The mixture A₃B₂C in a two-dimensional trap, with Gaussian forces

Three bosons A of mass 4, two bosons B of mass 4 and one particle C of mass 1 move in ℝ², each with p²/2m + ½mx² (ħ = ω = 1). A pair at distance r has V = 2 exp(−r²/4) for AA, V = 4 exp(−r²/4) for AB, V = −3 exp(−r²/4) for AC, V = exp(−r²/4) for BB and V = −2 exp(−r²/4) for BC. E is the ground-state energy.

Bounds, including those on the pairs' levels, are rounded outwards (lower ones down, upper ones up). The gap and percentages come from the printed numbers.

The total mass is 12 + 8 + 1 = 21. Post's identity makes H − 1 a sum of pair terms ½wp² + ½kr² + V, with k = mm′/21 and w = (m + m′)²/(21mm′). Bazley's projection certifies their levels.
pair | number | k | w | √(wk) | first order | level ≥
AA | 3 | 16/21 | 4/21 | 0.3810 | 0.3810 + 1.7778 | 2.0678
AB | 6 | 16/21 | 4/21 | 0.3810 | 0.3810 + 3.5556 | 3.2400
AC | 3 | 4/21 | 25/84 | 0.2381 | 0.2381 − 2.2857 | −2.3237
BB | 1 | 16/21 | 4/21 | 0.3810 | 0.3810 + 0.8889 | 1.2534
BC | 2 | 4/21 | 25/84 | 0.2381 | 0.2381 − 1.5238 | −1.4357
So E ≥ 1 + 3 × 2.0678 + 6 × 3.2400 − 3 × 2.3237 + 1.2534 − 2 × 1.4357 = 18.0543.

The internal kinetic energy of A₃ and B₂ can be reshared, since any normalized mix of pᵢ − P/N, pⱼ − P′/N′ and two species' relative momentum is conjugate to r, with P and P′ their total momenta. A share s from N bosons of total mass M gives like pairs w = 4s/M, and n unlike pairs √w = Σ√(s(N − 1)²/Mn) + √((M + M′)²/21MM′n). A gives 0.09 (was 4/7) to AA, 0.27 (was 8/21) to AB and 0.64 (was 1/21) to AC; B gives 0.33 (was 4/7) to AB, 0.31 (was 8/21) to BB and 0.36 (was 1/21) to BC (0.69 s to optimize).
pair | w, rounded down | √(wk) | first order | level ≥
AA | 0.09 × 1/3 ≥ 0.030000 | 0.1512 | 0.1512 + 1.9055 | 1.9828
AB | [√(0.27 × 1/18) + √(0.33 × 1/48) + √(25/756)]² ≥ 0.14995 | 0.3380 | 0.3380 + 3.6007 | 3.2146
AC | [√(0.64 × 1/9) + √(169/756)]² ≥ 0.54681 | 0.3227 | 0.3227 − 2.1074 | −2.0990
BB | 0.31 × 1/2 ≥ 0.15500 | 0.3436 | 0.3436 + 0.8987 | 1.2267
BC | [√(0.36 × 1/16) + √(27/112)]² ≥ 0.41086 | 0.2797 | 0.2797 − 1.4629 | −1.3433
Now E ≥ 1 + 3 × 1.9828 + 6 × 3.2146 − 3 × 2.0990 + 1.2267 − 2 × 1.3433 = 18.4791.

From above take exp(−½Σar²), with a = 0.52 for AA, 0.045 for AB, 0.51 for AC, 0.84 for BB and 0.33 for BC. A pair has ⟨r²⟩ = R and ⟨exp(−r²/4)⟩ = (1 + R/4)^(−1), where R is its resistance in a network of conductances a. Modes within A have stiffness 3 × 0.52 + 2 × 0.045 + 1 × 0.51 = 2.16 and within B have stiffness 3 × 0.045 + 2 × 0.84 + 1 × 0.33 = 2.145. Energies are rounded up.
pair | R | (1/2)a(1/m + 1/m′) | (1/2)kR | ⟨V⟩ | all such pairs
AA | 2/2.16 ≈ 0.9259 | 0.1300 | 0.3528 | 1.6241 | 6.3207
AB | (2/3)/2.16 + (1/2)/2.145 + 1/0.731096 ≈ 1.9096 | 0.0113 | 0.7275 | 2.7075 | 20.6778
AC | (2/3)/2.16 + 1/1.7216 ≈ 0.8895 | 0.3188 | 0.0848 | −2.4542 | −6.1518
BB | 2/2.145 ≈ 0.932401 | 0.2100 | 0.3553 | 0.8110 | 1.3763
BC | (1/2)/2.145 + 1/0.8895 ≈ 1.3573 | 0.2063 | 0.1293 | −1.4932 | −2.3152
With the centre of mass, E ≤ 20.9078.

So 18.4791 ≤ E ≤ 20.9078. The gap 2.4287 is 7.5% of the trial state's Σ|⟨V⟩| = 32.3, and resharing closed 15% of Post's. Gaussians of the unrounded widths overshoot the reshared levels by totals of 0.0309 for AA, 1.5580 for AB, 0.1109 for AC, 0.0227 for BB and 0.2615 for BC, leaving 0.4447 for the trial state's extra kinetic energy and rounding. Repulsion wins, as E is above the free 6.

Changing only AB gives:
V for AB | A's share to AB | Post | reshared | upper
−4 exp(−r²/4) | 0.765 | −21.137 | −20.485 | −20.415
2 exp(−r²/4) | 0.13 | 11.021 | 11.514 | 11.752
8 exp(−r²/4) | 0.434 | 24.943 | 25.336 | 34.303